Ground-state bootstrap of coupled anharmonic modes

On the whole of ℝ³, with ħ = 1, H = ½(p_x² + p_y² + p_z²) + V and
  V = x⁴ + 0.5y² + 0.1y⁴ + z⁴ + 0.1x³z + 0.5xy + 0.5xz³.
Bound the ground energy E₀ on both sides.

Bounds, including derived ones, are rounded outwards (lower ones down, upper ones up). Widths and growth factors come from the printed numbers, and keep two significant digits.

The ground state is invariant under (x, y, z) → (−x, −y, −z). The partial derivatives of V are
  V_x = 4x³ + 0.3x²z + 0.5z³ + 0.5y
  V_y = 0.4y³ + 0.5x + y
  V_z = 0.1x³ + 1.5xz² + 4z³
Stationarity, ⟨[H, O]⟩ = 0, gives
  O = xp_x: ⟨p_x²⟩ = 4⟨x⁴⟩ + 0.3⟨x³z⟩ + 0.5⟨xz³⟩ + 0.5⟨xy⟩
  O = yp_y: ⟨p_y²⟩ = 0.4⟨y⁴⟩ + 0.5⟨xy⟩ + ⟨y²⟩
  O = zp_z: ⟨p_z²⟩ = 0.1⟨x³z⟩ + 1.5⟨xz³⟩ + 4⟨z⁴⟩
  O = xp_y − yp_x: −4⟨x³y⟩ − 0.3⟨x²yz⟩ + 0.4⟨xy³⟩ − 0.5⟨yz³⟩ + 0.5⟨x²⟩ + ⟨xy⟩ − 0.5⟨y²⟩ = 0
  O = xp_z − zp_x: 0.1⟨x⁴⟩ − 4⟨x³z⟩ + 1.2⟨x²z²⟩ + 4⟨xz³⟩ − 0.5⟨z⁴⟩ − 0.5⟨yz⟩ = 0
So E₀ = ⟨ε⟩, with ε = 3x⁴ + 0.3x³z + 1.5xz³ + 0.3y⁴ + 3z⁴ + xy + y².

Every state has ⟨O†O⟩ ≥ 0, and the ground state also has ⟨O†[H, O]⟩ ≥ 0, as O cannot lower its energy. For O = ∂_x + W, with a polynomial W, these are ⟨P⟩ ≥ 0 and ⟨N⟩ ≥ 0, where
  P = xV_x + W² − W_x, N = ½V_xx − 2WV_x + 0.5|∇W|², and likewise in the other variables.

From below:
  O = ∂_x + 1.2x + 0.2y + 0.1z: P₁ = 4x⁴ + 0.3x³z + 0.5xz³ + 1.44x² + 0.98xy + 0.24xz + 0.04y² + 0.04yz + 0.01z² − 1.2
  O = ∂_y + 0.2x + 1.1y: P₂ = 0.4y⁴ + 0.04x² + 0.94xy + 2.21y² − 1.1
  O = ∂_z + 0.1x + 1.2z: P₃ = 0.1x³z + 1.5xz³ + 4z⁴ + 0.01x² + 0.24xz + 1.44z² − 1.2
  ε − 0.5P₁ − 0.5P₂ − 0.5P₃ = x⁴ + 0.1x³z + 0.5xz³ + 0.1y⁴ + z⁴ − 0.745x² + 0.04xy − 0.24xz − 0.125y² − 0.02yz − 0.725z² + 1.75
This equals 1.39 + vᵀGv, where the positive pivots of G's Gaussian elimination show that it is a sum of squares:
  v = (z², yz, y², xz, xy, x², 1), G = [1, 0, −0.01, 0.25, −0.026, −0.06, −0.3625; 0, 0.02, 0, 0.026, −0.0007, 0.016, −0.01; −0.01, 0, 0.1, 0.0007, 0, −0.01, −0.0625; 0.25, 0.026, 0.0007, 0.12, −0.016, 0.05, −0.12; −0.026, −0.0007, 0, −0.016, 0.02, 0, 0.02; −0.06, 0.016, −0.01, 0.05, 0, 1, −0.3725; −0.3625, −0.01, −0.0625, −0.12, 0.02, −0.3725, 0.36], pivots ≈ 1.0, 0.020, 0.10, 0.024, 0.016, 0.88, 0.014
Hence E₀ ≥ 1.39.

From above:
  O = ∂_x + 2.7x: N₄ = −21.6x⁴ − 1.62x³z − 2.7xz³ + 6x² − 2.7xy + 0.3xz + 3.645
  O = ∂_y + 1.3y: N₅ = −1.04y⁴ − 1.3xy − 2y² + 1.345
  O = ∂_z + 2.6z: N₆ = −0.52x³z − 7.8xz³ − 20.8z⁴ + 1.5xz + 6z² + 3.38
  −ε − 0.2N₄ − 0.4N₅ − 0.2N₆ = 1.32x⁴ + 0.128x³z + 0.6xz³ + 0.116y⁴ + 1.16z⁴ − 1.2x² + 0.06xy − 0.36xz − 0.2y² − 1.2z² − 1.943
This equals −2.7 + vᵀGv:
  v = (z², y², xz, xy, x², 1), G = [1.16, 0, 0.3, 0, −0.05, −0.6; 0, 0.116, 0, 0, −0.02, −0.1; 0.3, 0, 0.1, 0, 0.064, −0.18; 0, 0, 0, 0.04, 0, 0.03; −0.05, −0.02, 0.064, 0, 1.32, −0.6; −0.6, −0.1, −0.18, 0.03, −0.6, 0.757], pivots ≈ 1.2, 0.12, 0.022, 0.040, 1.1, 0.014
Hence E₀ ≤ 2.7.

Give weight 1 to x, y and z and weight 2 to each momentum. Both conditions, for all O up to a total weight, and stationarity, for products of two such O, form a semidefinite program in the moments. Its least and greatest ⟨H⟩ bound E₀, and its duals are checked exactly. The width between the bounds is relative to the zero-point energy, E₀ − min V ≈ 1.88.

constraints | free moments | lower | upper | width | seconds
⟨V⟩ with position moments only | 21 | −0.0041 | none | — | 0.03
weight 2, without ⟨O†[H, O]⟩ ≥ 0 | 18 | 1.43 | none | — | 0.04
weight 2 (13 operators) | 18 | 1.43 | 2.59 | 0.62 | 0.05
weight 3 (32 operators) | 52 | 1.8745 | 1.930 | 0.030 | 0.3
weight 4 (71 operators) | 109 | 1.878869 | 1.87973 | 4.6×10⁻⁴ | 3
weight 5 (140 operators) | 225 | 1.87889050 | 1.8788918 | 6.9×10⁻⁷ | 40

Trial states give E₀ ≤ 1.896 (Hartree product) and E₀ ≤ 1.87889057 (24 oscillator states a variable). The bootstrap's upper bound passes the first at weight 4.

With constraints left out at weight 4, each bound's distance from the opposite end of the best interval, [1.87889050, 1.87889057], grows by the factor in brackets:

restriction | lower | upper
momenta appear in no product | 1.868 (×500) | 2.55 (×800)
no O above weight 2 mixes three variables | 1.878869 (×1.0) | 1.87973 (×1.0)
⟨O†O⟩ only to weight 3 | 1.8749 (×190) | 1.896 (×20)
no O of weight 4 acts on x | 1.8765 (×110) | 1.907 (×33)
no O of weight 4 acts on z | 1.8767 (×100) | 1.905 (×31)

The same constraints bound other means. The further columns are uncertified.

mean of | certified at weight 4 | a loose optimum at weight 2, without ⟨O†[H, O]⟩ ≥ 0 | Hartree product state
x² | [0.29314, 0.29394] | 0.4181 | 0.29
y² | [0.42132, 0.42144] | 0.48 | 0.41
z² | [0.29060, 0.29148] | 0.41 | 0.29
xy | [−0.04197, −0.04174] | −0.085 | 0 within 10⁻⁴
yz | [0.00507, 0.00523] | 0.010 | 0 within 10⁻⁴
xz | [−0.02323, −0.02282] | −0.034 | 0 within 10⁻⁴
x⁴ | [0.23186, 0.23200] | 0.1754 | 0.22
p_x² | [0.89048, 0.89101] | 0.62 | 0.89

The loose optimum has ⟨x⁴⟩/⟨x²⟩² = 1.00, while the true ratio is in [2.683, 2.700]. The covariance of x and y is in [−0.04197, −0.04174], so they are anticorrelated. The variance of y is at least 0.421, so the dipole sum rule makes its polarizability at least 4 × 0.421² ≥ 0.708.